Proving the ground-state spin of a seven-site cluster with 12 bonds as the repulsion varies

The seven sites have one orbital each, and the 12 bonds are 1–2–3–4–5–6, 1–3, 1–4, 2–5, 2–6, 2–7, 4–6 and 4–7. The Hamiltonian is H = −t Σ hᵢⱼ + U Σ nᵢ↑nᵢ↓, where hᵢⱼ = Σσ (c†ᵢσ cⱼσ + h.c.) hops along a bond. Here t = 1, so energies are in units of t.

E(S) is the finite model's lowest energy with four electrons and total spin S. Which spin is lowest at each point of 3 ≤ U ≤ 8?

Lower bounds are rounded down, intervals where the spin is proved are rounded inwards, and those that contain a crossing outwards. Percentages come from the printed intervals.

The one-electron levels are −3.614, −1, −0.197, 0, 1 (twice) and 2.811, so four free electrons close a shell below a gap of 0.803. Values on a grid prove nothing in between, but each E is a minimum of functions linear in U, and so is concave. It therefore lies above the chord through any two lower bounds, between their points, and below the straight line ⟨H(U)⟩ of any one trial state, whose slope is that state's number of doubly occupied sites. The lower bounds below come from verified Cholesky factorizations (the numbers of multiplets are 196 for S = 0 and 210 for S = 1; 0.1 s in all), and the lines from the lowest state at each point, rounded upwards.

U | E(0) ≥ | line above E(0) | E(1) ≥ | line above E(1) | other spins ≥
3 | −7.7907 | −8.7842 + 0.3312U | −7.5808 | −8.212 + 0.2105U | −4.8109
5 | −7.2556 | −8.328 + 0.2145U | −7.2271 | −7.9657 + 0.1478U | −4.8109
5.5 | −7.1536 | −8.2204 + 0.194U | −7.1562 | −7.9033 + 0.1359U | −4.8109
6 | −7.0612 | −8.1173 + 0.1761U | −7.0910 | −7.8418 + 0.1252U | −4.8109
8 | −6.7663 | −7.7522 + 0.1233U | −6.8761 | −7.6121 + 0.0921U | −4.8109

The lines above E(1) from U = 6 and 8 meet at U ≈ 6.9396, at a height of −6.9730. The nearest rival chord, under E(0), is at −6.9227 there and clears both ends too, so S = 1 on that whole interval. Between U = 5 and 5.5, the chord under E(1) minus the line −8.328 + 0.2145U above E(0) goes from 0.0284 to −0.00795, which gives S = 0 from 5 up to 5.390. Between U = 5.5 and 5, the chord under E(0) minus the line −7.9033 + 0.1359U above E(1) goes from 0.00225 to −0.0318, which gives S = 1 from 5.5 down to 5.467. The points were chosen one at a time, each near the middle of a long stretch that was still open. Using every interval's chords and the lines from its two ends, they decide this much:

point added | proved | share of the range left open
3 and 8 | S = 0 on (3, 4.1); S = 1 on (7.04, 8) | 59%
6 | S = 0 on (3, 4.24); S = 1 on (5.76, 8) | 30%
5 | S = 0 on (3, 5.36); S = 1 on (5.58, 8) | 4.4%
5.5 | S = 0 on (3, 5.446); S = 1 on (5.467, 8) | 0.42%

The singlet and the triplet cross somewhere in 5.446 ≤ U ≤ 5.467. At U = 5.5 their lines' slopes are 0.194 and 0.1359, so raising U favours the triplet.